Delsarte–Yudin bounds for 14 particles on a circle with the double-Gaussian potential exp(−0.6r²) − 0.25 exp(−0.15r²)

N = 14 classical particles lie on the unit circle in ℝ², and r is the chord between two. The energy E sums exp(−0.6r²) − 0.25 exp(−0.15r²) over all 91 pairs, and E₀ is its minimum. Particles may coincide.

Bounds, including those on the energy's second difference in N, are rounded outwards (lower ones down, upper ones up). Gaps and the slack on the trial come from the printed bounds, and shares of the slack are rounded so that they add up.

Write exp(−0.6r²) − 0.25 exp(−0.15r²) as f(t), with t = x·y = 1 − r²/2. For a pair at the angle θ put P_k(t) = cos kθ. By the addition theorem, each structure factor S_k = 1 + (1/7) Σ_pairs P_k(t) is a sum of squares. For h = Σ c_k P_k,
E = 98 c₀ − 7 h(1) + Σ_pairs (f − h) + 7 Σ_(k≥1) c_k S_k,
so E₀ ≥ 98 c₀ − 7 h(1) if h ≤ f and c₁, c₂, … ≥ 0. Numerically f = 0.230 + 0.374 P₁ + 0.118 P₂ + 0.0235 P₃ + 0.00349 P₄ + 0.000414 P₅ + (4.11×10⁻⁵) P₆ + (3.50×10⁻⁶) P₇ + (3×10⁻⁷) P₈ + … No coefficient with 1 ≤ k ≤ 20 is below −10⁻⁵.

Linear programs find h, and interval arithmetic proves h ≤ f. The dual optimum (uncertified) gives a particle w partners at each contact point t, and its first negative S_k shows the least degree worth trying next.
degree | t (w) with w ≥ 0.01 | f(t) | lower bound | next S_k ≤ −0.002 (k ≤ 30) | seconds
1 | −0.077 (13) | 0.094 | 8.52 | S₂ = −12 | 0.03
2 | −1 (4.5), 0.417 (8.5) | −0.046, 0.287 | 15.52 | S₃ = −12 | 0.03
3 | −0.721 (6.8), 0.63 (6.2) | −0.022, 0.418 | 17.062 | S₄ = −11 | 0.03
4 | −1 (2.7), −0.339 (5.4), 0.739 (4.8) | −0.046, 0.033, 0.5 | 17.2970 | S₅ = −11 | 0.03
5 | −0.871 (4.6), −0.04 (4.5), 0.8 (3.9) | −0.037, 0.104, 0.551 | 17.32493 | S₆ = −11 | 0.03
7 | −0.927 (3.4), −0.407 (3.4), 0.329 (3.3), 0.863 (2.9) | −0.041, 0.021, 0.243, 0.608 | 17.32790 | S₈ = −10 | 0.03
9 | −0.953 (2.7), −0.607 (2.7), −0.047 (2.7), 0.518 (2.6), 0.889 (2.3) | −0.043, −0.009, 0.102, 0.344, 0.633 | 17.3279183 | S₁₀ = −8.4 | 0.02

The best of 300 descents has, numerically, the same distances around every particle. Its pairs lie at t = −1 (×7), −0.901 (×14), −0.623 (×14), −0.223 (×14), 0.223 (×14), 0.623 (×14), 0.901 (×14), where f = −0.04648, −0.03917, −0.01108, 0.05737, 0.1954, 0.4132, 0.6453 (at the unrounded t). Its S_k start 0, 0, 0, 0, 0, 0, 0, 0. Its verified energy gives 17.3279183 ≤ E₀ ≤ 17.3279185. Random positions average 20.965, so the correlation energy (the amount that the upper bound saves) is 3.637. Relative to the correlation energy, the gap is 242% at degree 1, 50% at 2, 7.3% at 3, 0.85% at 4, 0.082% at 5, 0.00051% at 7 and under 0.0001% at 9.

A short certificate is exactly
h = 0.230375 + 0.37432 P₁ + 0.11784 P₂ + 0.0235 P₃ + 0.00349 P₄ + 0.00041 P₅ + 0.00004 P₆,
with h ≤ f proved on 8 subintervals. It has h(1) = 0.749975 against f(1) = 0.75, so E₀ ≥ 17.326925. Its slack on the trial is 0.000994. From unrounded values, the S_k supply under 0.1% of that. The table shares out the rest, assigning the trial's pairs to the nearest local minimum of f − h.
t | P₁, P₂, P₃, P₄, P₅, P₆ | f | h | pairs | share of slack
−1 | −1, 1, −1, 1, −1, 1 | −0.046485 | −0.046485 | 35 | 34.7%
−0.02 | −0.02, −0.999, 0.06, 0.997, −0.1, −0.993 | 0.109955 | 0.109950 | 28 | 19.2%
0.884 | 0.884, 0.563, 0.111, −0.366, −0.759, −0.975 | 0.628604 | 0.628593 | 28 | 46.1%

The same h gives E₀ ≥ 0.1151875N² − 0.3749875N for every N.
N | lower | upper
12 | 12.087150 | 12.087859
13 | 14.591850 | 14.592695
14 | 17.326925 | 17.3279185
15 | 20.29237 | 20.29353
16 | 23.48820 | 23.48953
With the best bounds for 14, this puts E₀(15) − 2E₀(14) + E₀(13) between 0.2283 and 0.2304.